Bounding an observable with 2-RDM conditions: 8 electrons in 7 orbitals of the molecule CN=C=[SiH]N with its N2–C3–Si–N5 dihedral at 100°

The molecule C₂H₆N₂Si (SMILES CN=C=[SiH]N, with its heavy atoms numbered from the left), turned about its C3–Si bond so that the dihedral N2–C3–Si–N5 is 100° (from 105°). Bond lengths in Å: N2–C3 1.23; C3–Si 1.80. We keep 8 electrons in 7 atom-centred combinations of RHF/6-31G orbitals, and freeze the other 38. They are 1 = sp(N2→C3), 2 = sp(C3→N2), 3 = sp(N2), 4 = p(N2), 5 = p(C3), 6 = p′(C3), 7 = sp(Si).

H = Σ h_pq E_pq + ½ Σ (pq|rs)(E_pq E_rs − δ_qr E_ps), where E_pq = a_p†a_q + b_p†b_q, and a and b annihilate up and down electrons. Our bounds are for this finite model, defined by these rounded integrals, with h_pq = h_qp, (pq|rs) = (qp|rs) = (rs|pq) and all others zero. Repulsion integrals under 5 were replaced by their mean field. All energies are in millihartree.
h11 = −4277, h22 = −3585, h33 = −3692, h44 = −3688, h55 = −3141, h66 = −3048, h77 = −1811, h12 = −747, h13 = −152, h14 = −1, h15 = 1, h16 = 53, h17 = 7, h23 = 14, h24 = 2, h25 = −2, h26 = −31, h27 = 3, h34 = −1, h36 = −118, h37 = −26, h45 = −107, h46 = 4, h56 = −1, h57 = −5, h67 = 39
(11|11) = 1028, (11|22) = 604, (11|33) = 676, (11|44) = 747, (11|55) = 438, (11|66) = 416, (11|77) = 208, (22|22) = 823, (22|33) = 416, (22|44) = 451, (22|55) = 627, (22|66) = 590, (22|77) = 250, (33|33) = 771, (33|44) = 646, (33|55) = 327, (33|66) = 321, (33|77) = 175, (44|44) = 733, (44|55) = 359, (44|66) = 337, (44|77) = 189, (55|55) = 622, (55|66) = 536, (55|77) = 257, (66|66) = 586, (66|77) = 260, (77|77) = 405
(12|12) = 17, (13|13) = 56, (14|14) = 90, (23|23) = 15, (24|24) = 5, (25|25) = 80, (26|26) = 66, (34|34) = 66, (45|45) = 6, (56|56) = 34, (67|67) = 7
(11|12) = 11, (11|13) = 18, (11|16) = −24, (11|17) = 13, (11|23) = −8, (11|27) = −6, (11|37) = −9, (11|45) = −16, (11|67) = 17, (22|12) = 30, (22|13) = 8, (22|23) = −54, (22|26) = −8, (22|27) = −13, (22|36) = 11, (22|45) = −8, (22|67) = 23, (33|12) = −13, (33|13) = 37, (33|16) = −16, (33|23) = 33, (33|26) = 14, (33|36) = −7, (33|45) = −20, (33|67) = 11, (44|12) = −5, (44|13) = 16, (44|16) = −16, (44|17) = 9, (44|23) = 14, (44|45) = −19, (44|67) = 12, (55|12) = 7, (55|13) = 7, (55|16) = 5, (55|17) = −5, (55|23) = −38, (55|27) = −7, (55|45) = −12, (55|67) = 9, (66|13) = 8, (66|16) = 8, (66|17) = −6, (66|23) = −32, (66|26) = 13, (66|45) = −12, (66|67) = 6, (77|23) = −12, (77|26) = −17, (77|27) = −5
(12|23) = −6, (12|45) = 6, (13|26) = 16, (13|36) = −5, (14|24) = 7, (14|25) = 25, (14|34) = 38, (14|35) = −5, (14|47) = 6, (15|25) = 5, (23|26) = 12, (24|25) = 9, (24|34) = 8, (25|34) = 10, (25|35) = −11, (25|56) = 11, (25|57) = −10, (26|27) = 9, (26|36) = −9, (34|35) = −5

We want two-sided bounds on A = q2q7, a charge correlation of sp(C3→N2) and sp(Si), in the lowest singlet. Which conditions matter for it? The variational 2-RDM (two-electron reduced density matrix) lower bound, or bootstrap, is a semidefinite program. Its unknowns are the one- and two-body moments (expectation values), and it minimizes ⟨H⟩ under conditions that the true state meets. The moments that it finds, the minimizer, need not be those of any state. They can be taken real, and averaged over spin rotations. We start with the sum rules ⟨N⟩ = 8, ⟨E_pq N⟩ = 8⟨E_pq⟩ and ⟨S²⟩ = 0, and with ⟨O†O⟩ ≥ 0 for every O that removes two electrons (the P condition), adds two (Q) or moves one (G). To bound A, we minimize ⟨A⟩ or ⟨−A⟩ instead, with the ceiling ⟨H⟩ ≤ −16907.84, which is just above the energy of the trial state. At each step we try further conditions, going on to larger ones, up to a limit, if none gains much. We shortlist them by their results, and from that list keep the cheapest that narrows the range at least three quarters as much as the best. Tables also give the gain in the energy bound.

For orbital 1, say, α1 = a1†a1, β1 = b1†b1, α1′ = 1 − α1, n1 = E11, m1 = 2 − n1, q1 = n1 − 1, S1 is its spin, and z1 and s1 project on zero and single occupation. A configuration lists the number of electrons in each orbital. We compare with a trial state, here the lowest singlet eigenvector, at −16907.846. Its main configurations, with their weights rounded down, are 1121111 19.9%, 2021111 10.4%, 1122011 6.2%, 0221111 6.0%, 1121102 6.0%, 1120211 3.7%. Numbers are computed in floating point unless they are called proved. Proved bounds are rounded outwards. Unproved energies and gains can be off by 1 in their last digit, as we round them so that they add up. Working uses the printed numbers, an expectation value given without working uses the unrounded moments, and a 0 may be a small number rounded.

The trial state has ⟨A⟩ = −0.0177. Adding λA to H, made Hermitian, would change its energy by λ⟨A⟩ − ½χλ² to second order, with χ = 0.191 per hartree. So actual states with a small extra energy g can shift ⟨A⟩ by about √(2χg). P, Q and G bound the energy by −16914.364, which is g = 6.524 below the ceiling, and that suggests a range of ±0.0499. Diagonalizing H + λA for all λ shows that actual singlet states within that g shift it by −0.0524 and +0.0490 at most.

Step 1. The range is −0.0750 to 0.0390, a width of 0.1140. We always look at the end that is further from the trial state's value. Here that is the lower end, the minimizer of ⟨A⟩. We show a few of the moments, rounded, in units of 10⁻⁴. We mostly pick ones that differ a lot from the trial state's, or that A or a test below depends on.
moment | meaning | trial state | minimizer
q1 | excess electrons in sp(N2→C3) | 1251 | 1530
q2 | excess electrons in sp(C3→N2) | −1251 | −1527
q5 | excess electrons in p(C3) | −1144 | −988
q6 | excess electrons in p′(C3) | 351 | −46
q7 | excess electrons in sp(Si) | 1605 | 2228
q2q7 | excess electrons in sp(C3→N2) times excess electrons in sp(Si) | −177 | −750
E63 | an electron from sp(N2) to p′(C3) | 4134 | 4465
Against the trial state, the minimizer changes the terms of H that move no electrons by −8.56. Among the others, it saves most on moving an electron from sp(N2) to p′(C3) (−8.30).

In the first two steps we search separately for broken equations ⟨[H, E_pq]⟩ = 0, and may reserve a numbered test for one of them, even if other kinds of test promise more. To find the other numbered tests, we scan thousands of simple inequalities at the minimizer, and pick a few that it breaks, favouring short ones with a large estimated gain.

(1) An eigenstate's energy doesn't change to first order when sp(N2→C3) is rotated into sp(C3→N2), so ⟨[H, E21]⟩ = 0. We write out the commutator's largest terms, with the moments as plain numbers, and add the others last.
⟨[H, E21]⟩ = ⟨390 E21m1 − 756.5 q1 + 756.5 q2 + 185 E21n2 − 68 E21 + 260 E21m3 − 85 E41E24 + …⟩ = 390(0.4022) − 756.5(0.153) + 756.5(−0.1527) + 185(0.4017) − 68(0.9686) + 260(0.21) − 85(−0.5321) + (−79.96) ≈ −46.09, which is impossible.

(2) An odd number of electrons in sp(N2→C3), sp(C3→N2) and sp(N2) leaves a net spin. With Y = q1 + q2 − m3 + 1 and T = S1 + S2 + S3, Y + 2Tz is odd, so its square is at least 1, and averaging over rotations gives 3Y² + 4T² ≥ 3.
⟨Y²⟩ = ⟨3 + 2 q1 + 2 q2 − m3 − s1 − s2 + 2 z3 + 2 q1q2 − 2 q1m3 − 2 q2m3⟩ = 30000 + 2(1530) + 2(−1527) − 2267 − 5331 − 5337 + 2(60) + 2(−4651) − 2(663) − 2(−623) = 7809
⟨T²⟩ = ⟨¾ s1 + ¾ s2 + ¾ s3 + 2 S1·S2 + 2 S1·S3 + 2 S2·S3⟩ = ¾(5331) + ¾(5337) + ¾(2146) + 2(−3981) + 2(40) + 2(−55) = 1618.5
⟨3Y² + 4T² − 3⟩ = 3(7809) + 4(1618.5) − 30000 = −99, which is impossible. The trial state gives 209.

(3) X = q4 + q5, the electrons in p(N2) and p(C3) less 2, takes integer values, so X² ≥ X.
⟨X⟩ = ⟨q4 + q5⟩ = 1070 + (−988) = 82
⟨X²⟩ = ⟨2 − s4 − s5 + 2 q4q5⟩ = 20000 − 6479 − 6513 + 2(−3478) = 52
⟨½X(X − 1)⟩ = ½(52) − ½(82) = −15, which is impossible. The trial state gives 16.4.

Erdahl's T1 condition is ⟨O†O + OO†⟩ ≥ 0 for any sum O of products of three annihilators. The three-body terms cancel. T2 is like T1, but for products of a creator followed by two annihilators. Braces limit O to some orbitals. Three sets in braces give the orbitals for each of O's three factors. Doublet or quartet limits O to that spin. We can ask that a few orbitals have a positive reduced density matrix, with only the electron numbers and spins that the other orbitals can complete. Its higher moments are new unknowns, shared with any other condition on those orbitals. The Brillouin conditions are ⟨[H, E_pq]⟩ = 0, which holds in any eigenstate.
A condition's cost is its number of Lagrange multipliers: one for an equation or inequality, and r(r + 1)/2 for each spin block with r rows, which makes 3724 for P, Q and G.
To search for good orbitals for a type of condition, we estimate the gains of many choices for the end that we look at, solve with up to three of the most promising, and list the best for that end. Other candidates may just take the orbitals of a numbered test. In all we solve with 15 conditions, and list 9.
condition | cost | energy gain | least ⟨A⟩ | greatest ⟨A⟩ | width
(1) alone | 1 | 0.000 | −0.0723 | 0.0382 | 0.1105
density matrix of {4,5} | 15 | 0.004 | −0.0749 | 0.0390 | 0.1139
(3) for every choice of orbitals | 21 | 0.004 | −0.0749 | 0.0390 | 0.1139
Brillouin conditions | 21 | 0.000 | −0.0675 | 0.0336 | 0.1011
(2) for every choice of orbitals | 35 | 0.008 | −0.0748 | 0.0390 | 0.1138
T1 on {1,2,3} | 37 | 0.017 | −0.0746 | 0.0389 | 0.1135
density matrix of {1,2,3} | 105 | 0.026 | −0.0746 | 0.0389 | 0.1135
T2 on {6,7}†{4,5}{3,6,7} | 378 | 0.353 | −0.0741 | 0.0381 | 0.1122
quartet T2 on {3,6,7}†{3,5,6,7}{4,5,6,7} | 465 | 0.857 | −0.0721 | 0.0356 | 0.1077
The Brillouin conditions close 0% of the energy gap, and 11% of the range. We keep the Brillouin conditions.

Step 2. We look at the upper end, the minimizer of ⟨−A⟩.
moment | meaning | trial state | minimizer
q2q7 | excess electrons in sp(C3→N2) times excess electrons in sp(Si) | −177 | 336
S4·S6 | spin correlation of p(N2) and p′(C3) | −247 | −460
S5·S6 | spin correlation of p(C3) and p′(C3) | 228 | 419
E62² | a pair from sp(C3→N2) to p′(C3) | −51 | −188
E63q1 | an electron from sp(N2) to p′(C3), times excess electrons in sp(N2→C3) | 669 | 469

(4) This tests the amplitude for moving an electron from sp(N2) to p′(C3) with the T1 operators u = a1a2b3, v = a1a2b6 and w = a1b2a6, writing (u,v) for ⟨u†v + vu†⟩.
(u,u) = ⟨α1α2β3 + α1′α2′β3′⟩ = ⟨¼ + ¼ q1 + ¼ q2 + ¼ q1q2 − ¼ q1m3 − ¼ q2m3 + ⅓ S1·S2 − ⅓ S1·S3 − ⅓ S2·S3⟩ = −3, which is already impossible
(v,v) = ⟨α1α2β6 + α1′α2′β6′⟩ = ⟨¼ + ¼ q1q2 + ¼ q1q6 + ¼ q2q6 + ⅓ S1·S2 − ⅓ S1·S6 − ⅓ S2·S6⟩ = 4
(w,w) = ⟨α1β2α6 + α1′β2′α6′⟩ = ⟨¼ + ¼ q1q2 + ¼ q1q6 + ¼ q2q6 − ⅓ S1·S2 + ⅓ S1·S6 − ⅓ S2·S6⟩ = 2586
(u,v) = ⟨−b6†b3 + b6†b3α1 + b6†b3α2⟩ = ⟨⅙ E63 + ⅓ E63q1 + ⅓ E63q2 + ⅙ E13E61 + ⅙ E23E62⟩ = −9
(u,w) = ⟨−a6†b2†b3a2⟩ = ⟨−⅙ E63 − ⅙ E63q2 − ⅓ E23E62⟩ = 19
(v,w) = ⟨−a2†b6†b2a6⟩ = ⟨⅔ S2·S6⟩ = 93
For O = 20u + 16v − w, (O,O) = 400(−3) + 256(4) + 2586 + 640(−9) − 40(19) − 32(93) = −7086, which is impossible. The trial state gives 8422.

T2′ extends T2 by letting each of its two squares add its own single annihilators, on any of the same orbitals, to O.
We solve with 28 conditions, and list 10. From a long list like this one we also drop some at random, but never the best of all for that end.
condition | cost | energy gain | least ⟨A⟩ | greatest ⟨A⟩ | width
(4) alone | 1 | 0.049 | −0.0675 | 0.0332 | 0.1007
(4) with any coefficients | 6 | 0.061 | −0.0674 | 0.0331 | 0.1005
doublet T2 on {4,5}†{3,6,7}{3,6,7} | 171 | 0.700 | −0.0655 | 0.0314 | 0.0969
density matrices of {1,2,4}, {1,2,7} and {3,6,7} | 315 | 1.106 | −0.0638 | 0.0283 | 0.0921
T2 on {3,6,7}†{3,5,6}{4,5,7} | 1626 | 0.803 | −0.0654 | 0.0306 | 0.0960
T1 on {2,3,7}{3,6,7}{1,4,5,6} | 1662 | 1.312 | −0.0634 | 0.0276 | 0.0910
density matrices of {3,4,6,7} and {3,5,6,7} | 1804 | 1.211 | −0.0625 | 0.0271 | 0.0896
T1 on {1,2,3,4,5,6} | 2695 | 1.253 | −0.0615 | 0.0257 | 0.0872
T2′ on {3,5,6,7} | 2928 | 0.745 | −0.0648 | 0.0293 | 0.0941
quartet T2 on {3,4,6,7}†{1,3,4,5,6,7}{2,3,4,5,6,7} | 3570 | 2.008 | −0.0598 | 0.0248 | 0.0846
We keep T1 on {1,2,3,4,5,6}.

Step 3. We look at the lower end, the minimizer of ⟨A⟩.
moment | meaning | trial state | minimizer
q1q7 | excess electrons in sp(N2→C3) times excess electrons in sp(Si) | 176 | 608
q2q7 | excess electrons in sp(C3→N2) times excess electrons in sp(Si) | −177 | −615
S5·S7 | spin correlation of p(C3) and sp(Si) | −170 | −298
E63 | an electron from sp(N2) to p′(C3) | 4134 | 4239
E73 | an electron from sp(N2) to sp(Si) | 3688 | 3787

A triangle inequality says that the probabilities of an occupation pattern on three spin orbitals and of its opposite have a nonnegative sum.
We solve with 30 conditions, and list 10.
condition | cost | energy gain | least ⟨A⟩ | greatest ⟨A⟩ | width
density matrix of {3,6,7} | 105 | 0.614 | −0.0599 | 0.0243 | 0.0842
quartet T2 on {3,4,6,7} | 300 | 0.312 | −0.0601 | 0.0242 | 0.0843
all triangle inequalities | 728 | 0.003 | −0.0615 | 0.0256 | 0.0871
T2′ on {3,6,7}†{1,7}{2,6,7} | 1066 | 0.530 | −0.0588 | 0.0237 | 0.0825
T1 on {3,7}{2,5,6,7}{1,2,3,4,6,7} | 2106 | 1.250 | −0.0566 | 0.0202 | 0.0768
T1 on {1,2,3,5,6,7} | 2695 | 1.236 | −0.0558 | 0.0200 | 0.0758
T2′ on {1,3,6,7} | 2928 | 0.598 | −0.0586 | 0.0236 | 0.0822
all of T1 | 6958 | 2.489 | −0.0495 | 0.0138 | 0.0633
quartet T2 | 10878 | 2.658 | −0.0475 | 0.0124 | 0.0599
T2′ on {1,3,4,5,6,7}†{3,4,6,7}{3,4,5,6,7} | 14076 | 1.632 | −0.0544 | 0.0178 | 0.0722
We keep all of T1.

Step 4. We look at the lower end, the minimizer of ⟨A⟩.
moment | meaning | trial state | minimizer
q1q6 | excess electrons in sp(N2→C3) times excess electrons in p′(C3) | 247 | 6
q2q6 | excess electrons in sp(C3→N2) times excess electrons in p′(C3) | −260 | −17
q2q7 | excess electrons in sp(C3→N2) times excess electrons in sp(Si) | −177 | −495
E63 | an electron from sp(N2) to p′(C3) | 4134 | 4218
E73 | an electron from sp(N2) to sp(Si) | 3688 | 3751

Three-positivity is ⟨O†O⟩ ≥ 0 for every O with terms of degree one and three, with the three-body moments as new unknowns. The stability condition is ⟨[O†, [H, O]]⟩ ≥ 0 for every combination O of the E_pq, which keeps N and S and so can't lower the energy.
We solve with 22 conditions, and list 10.
condition | cost | energy gain | least ⟨A⟩ | greatest ⟨A⟩ | width
three-positivity on {3,6,7} | 1094 | 0.008 | −0.0495 | 0.0138 | 0.0633
stability condition | 1225 | 0.000 | −0.0495 | 0.0138 | 0.0633
quartet T2 on {1,2,3,4,5} | 1275 | 0.002 | −0.0492 | 0.0137 | 0.0629
T2 on {3,6,7}†{4,5}{2,3,6,7} | 1476 | 0.030 | −0.0491 | 0.0137 | 0.0628
density matrices of {1,3,6,7} and {2,3,6,7} | 1804 | 0.112 | −0.0482 | 0.0128 | 0.0610
T1 on {1,2,3,4,5,7} | 2695 | 0.000 | −0.0495 | 0.0138 | 0.0633
T2′ on {2,3,6,7} | 2928 | 0.012 | −0.0491 | 0.0137 | 0.0628
T2 on {3,6,7}†{4,5}{1,2,3,5,6,7} | 2976 | 0.045 | −0.0491 | 0.0136 | 0.0627
quartet T2 on {1,3,4,5,6,7}†{1,3,4,5,6,7}{2,3,4,5,6,7} | 8001 | 0.417 | −0.0462 | 0.0109 | 0.0571
T2 on {3,4,5,6,7} | 9150 | 0.038 | −0.0490 | 0.0133 | 0.0623
We keep quartet T2 on {1,3,4,5,6,7}†{1,3,4,5,6,7}{2,3,4,5,6,7}.

In one more step we solve with 10 conditions, but the one that we would keep narrows the range by only 1%. We stop without it.

For comparison, we add whole conditions to P, Q and G in place of ours.
condition | cost | energy gap | width | width with the Brillouin conditions too
all of T1 | 6958 | 2.776 | 0.0721 | 0.0633
all of T2′ | 74781 | 0.312 | 0.0224 | 0.0193

For the conditions that we kept, the Lagrange multipliers write A and −A as constants plus terms with nonnegative expectation values (sum-of-squares certificates, too long to print). Rounding them and the trial state, checking in exact arithmetic and rounding the result outwards proves −0.0463 ≤ ⟨A⟩ ≤ 0.0109.